One biased qubit and three modes with transverse and quadrature coupling

With Pauli matrices X, Y, Z and untruncated oscillators a, b and c, in units of a's quantum,
H = 0.5X + 0.25Z + a†a + 2b†b + 2c†c + 0.5X(a + a†) + [0.8iYb† + h.c.] + [iYc† + h.c.].
Bound the ground energy E from below, by sums of squares and by constraints on the ground state's moments.

Bounds are rounded outwards (lower ones down, upper ones up). Gaps and percentages come from the printed numbers, unless stated otherwise.

H is real. A Ritz state with up to 8 quanta gives E ≤ −1.2738136, which is S ≈ 0.715 below the uncoupled level at −0.559. Dropping the squares A†A with A = 0.5X + a, 2A†A with A = 0.4iY + b and 2A†A with A = 0.5iY + c leaves −1.07 + 0.5X + 0.25Z, so E ≥ −1.6291, a gap of 0.50 S.

Any other squares A†A may be dropped too, if what remains acts on the qubit alone. Letting A combine a, a†, b, b†, c, c† and qubit operators of the same symmetry gives −1.4179, closing 59% of that gap. Further terms in A, the best pair first, with the runners-up in brackets:
Za and Za†: −1.3254, 85% closed (in their place, the pair with Zc would reach about −1.3467 and that with iYa −1.3484).
Xc and Xc†: −1.3024, 92% closed (in their place, the pair with Xb would reach about −1.3092 and that with Zc −1.3192).
Xb and Xb†: −1.2887, 96% closed (in their place, the pair with iYa would reach about −1.2946 and that with Zc −1.2965).
iYa and iYa†: −1.2840, 97% closed (in their place, the pair with Zc would reach about −1.2851 and that with Xa −1.2857).
Zc and Zc†: −1.2826, 98% closed (in their place, the pair with iYc would reach about −1.2828 and that with Zb −1.2832).

Pruned and rounded, such a certificate is H = R + Σ Qᵢⱼvᵢ†vⱼ, with Q positive semidefinite and given by its lower triangle:
v = (X, iY, Z, a, b, b†, c, c†, Za, Za†),
Q = [0.034; −0.125, 0.981; −0.074, 0.25, 0.171; 0, 0, 0, 0.001; −0.036, 0.666, 0.073, 0, 1.95; 0.036, −0.134, −0.073, 0, 0, 0.05; −0.045, 0.832, 0.092, 0, −0.061, 0, 1.922; 0.045, −0.168, −0.092, 0, 0, 0.061, 0, 0.078; −0.017, 0.371, −0.037, 0, 0.012, −0.108, 0.015, −0.134, 0.978; −0.017, 0.129, 0.037, 0, 0.108, −0.012, 0.134, −0.015, 0, 0.021].
Expanding reproduces H's terms with oscillators, for example:
Xa: 0.371 + 0.129 = 0.5
iYb: −0.666 − 0.134 = −0.8
iYc: −0.832 − 0.168 = −1
a†a: 0.001 + 0.978 + 0.021 = 1
b†b: 1.95 + 0.05 = 2
c†c: 1.922 + 0.078 = 2
a: −0.037 + 0.037 = 0
iYa: 0.017 − 0.017 = 0
Xb: −0.036 + 0.036 = 0
Zb: 0.073 − 0.073 = 0
What remains is R = −1.335, so E ≥ −1.335. This short version closes 83% of the first gap.

Allowing every A that is linear in the oscillators is the same as minimizing ⟨H⟩ over moments of degree 2 with all ⟨A†A⟩ ≥ 0, and gives −1.2811. An eigenstate also has ⟨[H, O]⟩ = 0, which that optimum violates. Of the most violated cases, these four gain most, with shares from unrounded bounds:
[H, iYc] = 1 + 0.5Xc − 2iYc − Zc − Zac − Za†c has the mean −0.030. Imposed alone, it closes 3.9% of what is left.
[H, iYb] = 0.8 + 0.5Xb − 2iYb − Zb − Zab − Za†b has the mean −0.024. Imposed alone, it closes 2.4% of what is left.
[H, Zc] = −X − iYc − 2Zc − i(Yac + Ya†c) + 1.6(Xbc − Xb†c) + 2(Xc² − Xc†c) has the mean 0.021. Imposed alone, it closes under 1% of what is left.
[H, Zb] = −0.8X − iYb − 2Zb − i(Yab + Ya†b) + 1.6(Xb² − Xb†b) + 2(Xbc − Xc†b) has the mean 0.017. Imposed alone, it closes under 1% of what is left.
A ground state has ⟨O†[H, O]⟩ ≥ 0 as well, since O cannot lower its energy. The cases that limit the fourth moments are
O = a²: ⟨Xa†²a + 2a†²a²⟩ ≤ 0.
O = ab: ⟨0.8iYa†b†a + 0.5Xa†b†b + 3a†b†ab⟩ ≤ 0.
O = ac: ⟨iYa†c†a + 0.5Xa†c†c + 3a†c†ac⟩ ≤ 0.
O = b²: ⟨1.6iYb†²b + 4b†²b²⟩ ≤ 0.
O = bc: ⟨iYb†c†b + 0.8iYb†c†c + 4b†c†bc⟩ ≤ 0.
O = c²: ⟨2iYc†²c + 4c†²c²⟩ ≤ 0.

In the table O runs over the products whose commutator fits the degree, and ⟨Oᵢ†[H, Oⱼ]⟩ is a positive matrix.
constraints | moments | lower bound | gap/S | time
degree 2: squares | 59 | −1.2811 | 0.010 | 10 ms
and [H, O] | 59 | −1.2790 | 0.0073 | 10 ms
and O†[H, O] | 59 | −1.2790 | 0.0073 | 30 ms
degree 4: squares alone | 429 | −1.2811 | 0.010 | 0.3 s
and O†[H, O] for O = a², ab, ac, b², bc, c² | 429 | −1.273911 | 1.4e-4 | 0.2 s
and [H, O] | 429 | −1.273875 | 8.6e-5 | 0.4 s
and O†[H, O] | 429 | −1.2738150* | 2.0e-6 | 0.6 s
*Proved, but the solver was too inaccurate to tell whether these constraints give more.
Squares of degree 4 alone gain nothing, as their quartic terms cannot cancel. The solver's residuals are bounded with the ground state's ‖aᵏψ‖ ≤ 0.5ᵏ, ‖bᵏψ‖ ≤ 0.4ᵏ and ‖cᵏψ‖ ≤ 0.5ᵏ, which follow from taking those powers for O. Maximizing ⟨H⟩ under the last row's constraints gives E ≤ −1.2738088 with no trial state.

With ⟨H⟩ held below the Ritz bound, the sixth row encloses these moments of the equal mixture of ground states:
moment | first row's optimum (uncertified) | proved
⟨X⟩ | −0.679 | [−0.6860, −0.6856]
⟨Z⟩ | −0.241 | [−0.2416, −0.2413]
⟨Xa⟩ | −0.299 | [−0.2979, −0.2976]
⟨iYb⟩ | 0.276 | [0.2666, 0.2667]
⟨iYc⟩ | 0.345 | [0.3332, 0.3334]
⟨a²⟩ | 0.150 | [0.1488, 0.1490]
⟨a†a⟩ | 0.128 | [0.1273, 0.1276]
⟨b†b⟩ | 0.082 | [0.0766, 0.0768]
⟨c†c⟩ | 0.128 | [0.1198, 0.1199]